The transverse-field Ising model on a triangular prism, at Γ = 2

With Pauli matrices on 6 sites, H = C − Γ Σ Xᵢ and C = Σ J ZᵢZⱼ over 9 bonds:
J = 1 on 1–2, 1–3, 1–4, 2–3, 2–5, 3–6, 4–5, 4–6, 5–6
Bound the lowest energy E₀.

Bounds are rounded outwards (lower ones down, upper ones up), and the values g(b) are rounded down before they are summed. Errors come from the printed bounds.

C is least, −5, in 6 configurations, such as {2,3,4} down, which frustrates 2–3, 5–6. So −5 − 6×2 = −17 ≤ E₀ ≤ −12, the energy with every X = 1. Give each site half of its bonds' energy, of size at most ½Σ|J|. Xᵢ anticommutes with that, so E₀ ≥ −6×√(2² + 1.5²) ≥ −15.000. That ignores frustration. Sharing out only 0.9C, and bounding the rest by C's minimum, E₀ ≥ −0.1×5 − 6×√(2² + 1.35²) ≥ −14.978.

No off-diagonal element is positive, so E₀ ≥ min Hψ/ψ over configurations, for any ψ > 0 (Barta). Take ψ = r^(C/2) with r = 0.81. If flipping site i raises C by 2bᵢ, then Hψ/ψ = Σ g(bᵢ) with g(b) = −b/2 − 2×0.81ᵇ, which is at least −2.563 at b = 3, −2.12 at 1, −1.97 at −1, −2.264 at −3. The worst configuration at each value of C:
C | configurations | down spins of the worst | Hψ/ψ
−5 | 6 | {2,3,4} | 2g(3) + 4g(1) ≥ −13.606
−3 | 12 | {2,4} | 2g(3) + 2g(1) + 2g(−1) ≥ −13.306
−1 | 12 | {1,2,4} | 4g(1) + 2g(−1) ≥ −12.42
1 | 18 | {1,2} | 3g(1) + 2g(−1) + g(−3) ≥ −12.564
3 | 14 | {1} | g(3) + 3g(−1) + 2g(−3) ≥ −13.001
9 | 2 | {} | 6g(−3) ≥ −13.584
So Barta's bound is E₀ ≥ −13.606.

The eigenvector certifies −13.02498 ≤ E₀ ≤ −13.02497. It has mean X ≈ 0.92, and weight ≈ 0.27 on the 6 minima of C. Optimized Barta and Rayleigh bounds, with sizes counted after symmetry, and errors from that upper end relative to the 1.02497 that it gains below −12:
  log ψ ∝ C (1 parameter): −13.602 (56%) and −13.004 (2.0%)
  a weight per bond (2 parameters): −13.391 (36%) and −13.010 (1.5%)
  + ZᵢZⱼ at distance 2 (3 parameters): −13.044 (1.9%) and −13.02487 (<0.01%)
  + any function of each bᵢ (4 parameters): −13.0318 (0.67%) and −13.02493 (<0.01%)
Minimizing ⟨H⟩ subject only to ⟨O†O⟩ ≥ 0 needs no enumeration. It gives −13.084 (5.8%; 10 moments) with O spanned by 1 and single Paulis, −13.084 (5.8%; 17 moments) with bond ZZ too and −13.02510 (0.013%; 67 moments) with all bond strings.

The two simple lower bounds at other fields, each retuned, with wC shared out among the sites and the rest bounded by C's minimum:
Γ | w | anticommutation ≥ | r | Barta ≥ | E₀ ≤
0.25 | 0.1 | −6.25 | 0.47 | −5.53 | −5.25
1 | 0.45 | −9.99 | 0.7 | −8.50 | −7.87
3 | 1 | −20.13 | 0.8613 | −19.18 | −18.69
10 | 1 | −60.68 | 0.9527 | −60.41 | −60.21